Weighted clusters for the spin-1/2 ring-exchange model on the stacked Lieb lattice, J = (1, 1, 1), K = −0.2

Spins 1/2 sit on the infinite stacked Lieb lattice (identical layers directly above each other). Its 3D cell has three sites (A, B1, B2), and B1(0,1,0) is B1 shifted by (0,1,0) cells. Each cell's seven bonds form three symmetry classes:
class 1, J₁ = 1: A–B1, A–B1(0,1,0), A–B2, A–B2(1,0,0) (in a layer, making sheets)
class 2, J₂ = 1: A–A(0,0,1) (between layers, making chains)
class 3, J₃ = 1: B1–B1(0,0,1), B2–B2(0,0,1) (between layers, making chains)
H = Σ J Sᵢ·Sⱼ + K Σ R counts each bond once, with K = −0.2 and ħ = 1. Each cell has a term R on the rings A–A(0,0,1)–B1(0,0,1)–B1, A–A(0,0,1)–B1(0,1,1)–B1(0,1,0), A–A(0,0,1)–B2(0,0,1)–B2 and A–A(0,0,1)–B2(1,0,1)–B2(1,0,0). It is the cyclic permutation of the four spins plus its inverse. Bound the ground-state energy per site, e.

Bounds are rounded outwards (lower ones down, upper ones up). Unless stated otherwise, gaps and percentages come from the printed numbers.

Let c₁, c₂, c₃ be the means of ⟨S·S⟩ over each class and r that of ⟨R⟩ over the rings. Then e = (4/3)c₁ + (1/3)c₂ + (2/3)c₃ − (4/15)r. One bond has S·S = −3/4, 1/4 at total spin 0, 1, with levels −0.75, 0.25. R lies between −2 and 2. Term by term, e ≥ −(7/3) × 0.75 − (4/3) × 0.4 > −2.2834.

Any state bounds e from above. These repeat a unit along the given cell vectors, perhaps with commuting or disjoint gates on top, so that interval arithmetic can evaluate them on the infinite lattice.
optimized unit | repeated by | e ≤
six unentangled spins | (1,0,0) (0,1,0) (0,0,2) | −0.5833
one 12-site cluster | (1,0,0) (0,1,2) (0,1,−2) | −0.7234
one 12-site cluster joined by three 4-site gates | (1,0,0) (0,1,2) (0,1,−2) | −0.7741

For Anderson's cluster bound, spread one cell's total couplings, 4 for c₁, 1 for c₂, 2 for c₃ and −0.8 for r, over the matching terms in a cluster, to make an operator W. Averaged over its symmetry copies, ⟨W⟩ = 3e in the ground state, so e ≥ λ/3 for its lowest eigenvalue λ. The weights can be tuned, and other terms added with weights that cancel over equivalent places, since neither changes that average. These are six of 48 clusters tried with tuned weights, each the best trade-off of bound and simplicity in its size range, except IV, picked as a weaker contrast:
I, a class-3 bond with four of its six neighbours: B1, B1(0,0,1), A(0,−1,0), A(0,−1,1), A, B1(0,0,−1)
II, A with five of its six neighbours and two further sites: A, B1, B2, B2(1,0,0), A(0,0,1), A(0,0,−1), B1(0,0,1), B1(0,0,−1)
III, A with its six neighbours and four further sites: A, B1, B1(0,1,0), B2, B2(1,0,0), A(0,0,1), A(0,0,−1), B2(0,0,1), B2(0,0,−1), B2(1,0,1), B2(1,0,−1)
IV, a class-2 bond with its ten neighbours: A, A(0,0,1), A(0,0,−1), A(0,0,2), B1, B2, B1(0,1,0), B1(0,0,1), B2(1,0,0), B2(0,0,1), B1(0,1,1), B2(1,0,1)
V, A with its six neighbours and six further sites: A, B1, B1(0,1,0), B2, B2(1,0,0), A(0,0,1), A(0,0,−1), B1(0,0,1), B1(0,0,−1), B2(0,0,1), B2(0,0,−1), B2(1,0,1), B2(1,0,−1)
VI, A with its six neighbours and nine further sites: A, B1, B1(0,1,0), B2, B2(1,0,0), A(0,0,1), A(0,0,−1), B1(0,0,1), B1(0,0,−1), B2(0,0,1), B2(0,0,−1), B2(1,0,1), B2(1,0,−1), A(0,−1,0), B1(0,1,1), B1(0,1,−1)

The table has certified lower bounds on e, with the number of free weights in brackets. The gap is from a row's best bound to the best trial state's energy, relative to 0.7074, that state's depth below the infinite-temperature energy −1/15.
cluster | sites | bonds by class | equal weights | tuned weights | added pair terms | added four-site terms | gap | seconds
I | 6 | 3+1+2 | −1.3766 | −1.2068 (3) | −1.1667 (7) | −1.1385 (16) | 52% | 0.1
II | 8 | 5+2+2 | −1.2499 | −1.0535 (2) | −1.0357 (4) | −1.0308 (7) | 36% | 0.2
III | 11 | 8+2+4 | −1.0740 | −0.9613 (2) | −0.9350 (6) | −0.9256 (29) | 21% | 0.7
IV | 12 | 8+3+4 | −1.1512 | −1.0821 (1) | −1.0698 (2) | −1.0453 (9) | 38% | 1
V | 13 | 10+2+6 | −1.0074 | −0.9294 (6) | −0.9051 (19) | not run | 19% | 1
VI | 16 | 13+2+8 | −0.9536 | −0.9004 (10) | −0.8760 (33) | not run | 14% | 25
On VI, tuned weights close 30% of the gap from −0.9536 and added pair terms 14%. The 11 sites of III beat the 12 of IV by 0.1197.

Number the sites of VI from 1 to 16. Each row's terms share its weight evenly.
for | terms | equal weight | mean in a ground state of that W | tuned weight
c₁ | 1–2 | 4/13 | −0.213 | 1.27
c₁ | 1–3 | 4/13 | −0.239 | 1.01
c₁ | 1–4, 1–5 | 8/13 | −0.239 | 2.03
c₁ | 2–14 | 4/13 | −0.366 | 0.38
c₁ | 6–8, 7–9 | 8/13 | −0.292 | −0.22
c₁ | 6–10, 6–12, 7–11, 7–13 | 16/13 | −0.306 | −0.31
c₁ | 6–15, 7–16 | 8/13 | −0.306 | −0.16
c₂ | 1–6, 1–7 | 1 | −0.349 | 1
c₃ | 2–8, 2–9 | 0.5 | −0.398 | 1.06
c₃ | 3–15, 3–16 | 0.5 | −0.452 | 0.31
c₃ | 4–10, 4–11, 5–12, 5–13 | 1 | −0.452 | 0.63
r | 1–6–8–2, 7–1–2–9 | −0.2 | 0.528 | −0.24
r | 1–6–15–3, 7–1–3–16 | −0.2 | 0.643 | −0.19
r | 1–6–10–4, 1–6–12–5, 7–1–4–11, 7–1–5–13 | −0.4 | 0.643 | −0.37
Equal weights let c₁ be −0.366 on 2–14 but −0.213 on the equivalent 1–2. Tuning gives these two terms the weights 0.38 and 1.3, and both means become −0.288 in a mixture of the tuned W's lowest states. For total Sᶻ = 0, 1, 2, 3, 4, W's lowest levels are −2.7011, −2.7011, −2.7011, −2.6375, −2.4150, and no other sector goes below the least of them. With these rounded weights, interval Cholesky factorization proves W ≥ −2.7011, so e ≥ −0.9004.

That optimum still tells apart operators that the lattice makes equivalent. Added terms equalize the sets (a), (b) and (c) in turn, each the best of up to four tried, using twelve of the 23 further free weights.
set | added terms | mean just before its turn | weight
(a) | S·S on 1–8, 1–9 | 0.189 | 0.282
(a) | S·S on 1–10, 1–11, 1–12, 1–13 | 0.174 | −1.057
(a) | S·S on 1–15, 1–16 | 0.174 | −0.533
(a) | S·S on 2–6, 2–7 | 0.199 | −0.085
(a) | S·S on 3–6, 3–7 | 0.207 | 0.33
(a) | S·S on 4–6, 4–7, 5–6, 5–7 | 0.207 | 0.656
(a) | S·S on 8–14, 9–14 | 0.239 | 0.407
(b) | S·S on 2–4, 2–5 | 0.147 | −0.409
(b) | S·S on 3–4, 3–5 | 0.177 | 0.033
(b) | S·S on 8–10, 8–12, 9–11, 9–13 | 0.191 | 0.146
(b) | S·S on 10–15, 11–16, 12–15, 13–16 | 0.212 | 0.23
(c) | S·S on 2–3 | 0.148 | −0.204
(c) | S·S on 4–5 | 0.171 | 0.016
(c) | S·S on 8–15, 9–16 | 0.194 | 0.073
(c) | S·S on 10–12, 11–13 | 0.209 | 0.115
The 14 earlier weights are now 1.37, 0.797, 1.586, 0.719, −0.175, −0.196, −0.101, 1, 1.719, 0.092, 0.189, −0.272, −0.178, −0.35. With this rounding, W ≥ −2.6357, so e ≥ −0.8786, a gain of 0.0218. With unrounded weights, the three steps bring 63.8%, 23.5% and 12.7% of the gain. The table's −0.8760 comes from a separate certificate, with all 33 free weights tuned to seven decimals.

The best lower bound is the table's entry for VI with added pair terms, whose certificate isn't printed. So −0.8760 ≤ e ≤ −0.7741, which is 0.1908 to 0.2927 below the unentangled state's −0.5833. Diagonalizing 12 sites with periods (1,1,0) (1,0,−2) (1,−1,0) gives an uncertified −0.9119, which the lower bound rules out for the infinite lattice.
uncertified mean | optimum of cluster VI | best trial state | difference × coefficient in e
c₁ | −0.2819 | −0.2715 | 0.0139
c₂ | −0.3114 | −0.3115 | −0.00003
c₃ | −0.4020 | −0.3593 | 0.0285
r | 0.4808 | 0.2580 | 0.0594
The last column adds up to 0.1018, which differs from cluster VI's gap of 0.1019 owing to rounding.

Retuning cluster V, without added terms, at other values of K gives these bounds, beside its uncertified means:
K | e ≥ | c₁ | c₂ | c₃ | r
−0.8 | −1.5786 | −0.13 | −0.17 | −0.25 | 1.11
−0.6 | −1.3107 | −0.20 | −0.27 | −0.38 | 0.87
−0.4 | −1.0999 | −0.25 | −0.30 | −0.43 | 0.72
0 | −0.8222 | −0.33 | −0.28 | −0.42 | 0.25
0.2 | −0.8449 | −0.31 | −0.15 | −0.38 | −0.50
0.6 | −1.3589 | −0.16 | −0.02 | −0.29 | −1.18
Used as a trial state at another K, the original ground state has energy e + ((4/3)r)(K + 0.2), which can't be below that row's bound. Since e ≤ −0.7741, K = 0.2 gives r ≥ (−0.8449 + 0.7741)/(8/15) ≥ −0.133 and K = −0.8 gives r ≤ (−1.5786 + 0.7741)/(−0.8) ≤ 1.006.